Four electrons on a sphere around a monopole

Four electrons move on a continuous sphere of radius R = 0.2 bohr, pierced evenly by one flux quantum (all Landau levels, no Zeeman term). In units of R and ħ²/mR², and with kinetic momenta π, H = Σ½πᵢ² + ΣV over six pairs, with V = 0.2/r along the chord r. E is the lowest level with S = 0, L = 2.

Bounds are rounded outwards (lower ones down, upper ones up); a tiny safety margin can shift even round values. Gaps come from the printed numbers.

Shells l = 1/2, 3/2, 5/2, 7/2, … have energies 0.25, 1.75, 4.25, 7.75, … This symmetry first occurs in the configuration (1/2)³(3/2), and has 1, 3, 1, 2, 4, 2, 7, … multiplets at kinetic energies 2.5, 4, 5, 5.5, 6.5, 7, 8, … So r ≤ 2 gives E ≥ 2.5 + 6 × 0.1 = 3.1.

In Legendre polynomials 1/r = ΣPₖ and r = 4/3 − (4/5)P₁ − (4/21)P₂ − … By exchange symmetry and angular momentum J, that state and the first of some other symmetries have these numbers of pairs.
pair | J | ⟨1/r⟩ = ⟨P₀⟩ + ⟨P₁⟩ + … | ⟨r⟩ | S = 0, L = 2 | S = 1, L = 2 | S = 1, L = 1 | S = 0, L = 1
(1/2)², antisymmetric | 0 | 1 − 1/3 = 2/3 | 8/5 | 3/2 | 3/2 | 3/2 | 3/2
(1/2)², symmetric | 1 | 1 + 1/9 = 10/9 | 56/45 | 3/2 | 3/2 | 3/2 | 3/2
(1/2)(3/2), antisymmetric | 1 | 1 + 0 − 1/5 = 4/5 | 48/35 | 0 | 3/4 | 5/4 | 3/2
(1/2)(3/2), antisymmetric | 2 | 1 − 4/15 − 1/25 = 52/75 | 272/175 | 3/2 | 7/4 | 5/4 | 0
(1/2)(3/2), symmetric | 1 | 1 − 2/9 + 1/5 = 44/45 | 464/315 | 3/4 | 0 | 1/2 | 1/4
(1/2)(3/2), symmetric | 2 | 1 + 2/5 + 1/25 = 36/25 | 176/175 | 3/4 | 1/2 | 0 | 5/4
For S = 0, L = 2, first order is 2.5 + 0.2 × (1.0000 + 1.6667 + 1.0400 + 0.7333 + 1.0800), so E ≤ 3.605. Bazley's V ≥ Π(ΠV⁻¹Π)⁻¹Π, with Π projecting on this configuration, puts 1/⟨r⟩ for ⟨1/r⟩, giving 2.5 + 0.2 × (0.9375 + 1.2054 + 0.9651 + 0.5092 + 0.7457) ≈ 3.373. The untouched levels start at 4, so E ≥ 3.372.

Projecting V + c on all products under a kinetic cut leaves the others above cut − 6c. For example 1/(V + 3.3) ≈ 0.287 − 0.0141P₁ − 0.0124P₂ − 0.0112P₃ − … Against Rayleigh–Ritz there, relative to the Coulomb shift 1.08:
cut | multiplets | c | lower | upper | gap | time
5.5 | 5 | 0.3 | 3.477 | 3.593 | 11% | 20 ms
8 | 13 | 0.7 | 3.522 | 3.586 | 5.9% | 50 ms
10 | 27 | 1 | 3.533 | 3.585 | 4.8% | 0.13 s
13 | 56 | 1.5 | 3.545 | 3.582 | 3.4% | 0.15 s
17.5 | 117 | 2.3 | 3.553 | 3.581 | 2.6% | 0.40 s
23.5 | 250 | 3.3 | 3.559 | 3.581 | 2.0% | 2.5 s
At the last cut c = 0 would give 3.527. Altogether 3.559 ≤ E ≤ 3.581. In the trial state's main configurations, the projected (and trial) state has weight 0.992 (0.991) in (1/2)³(3/2), 0.006 (0.007) in (1/2)²(3/2)² and 0.001 (0.001) in (1/2)²(3/2)(5/2), and its pairs average P₁ ≈ −0.120 (−0.122), P₂ ≈ 0.010 (0.008) and P₃ ≈ −0.003 (−0.004).

The same method encloses those other symmetries' lowest levels.
symmetry | first in | first order | lowest level | against E
S = 1, L = 2 | (1/2)³(3/2) | 2.5 + 0.2 × (1.0000 + 1.6667 + 0.6000 + 1.2133 + 0.7200) ≈ 3.540 | [3.506, 3.525] | 0.034 to 0.075 below
S = 1, L = 1 | (1/2)³(3/2) | 2.5 + 0.2 × (1.0000 + 1.6667 + 1.0000 + 0.8667 + 0.4889) ≈ 3.504 | [3.474, 3.491] | 0.068 to 0.107 below
S = 0, L = 1 | (1/2)³(3/2) | 2.5 + 0.2 × (1.0000 + 1.6667 + 1.2000 + 0.2444 + 1.8000) ≈ 3.682 | [3.631, 3.663] | 0.050 to 0.104 above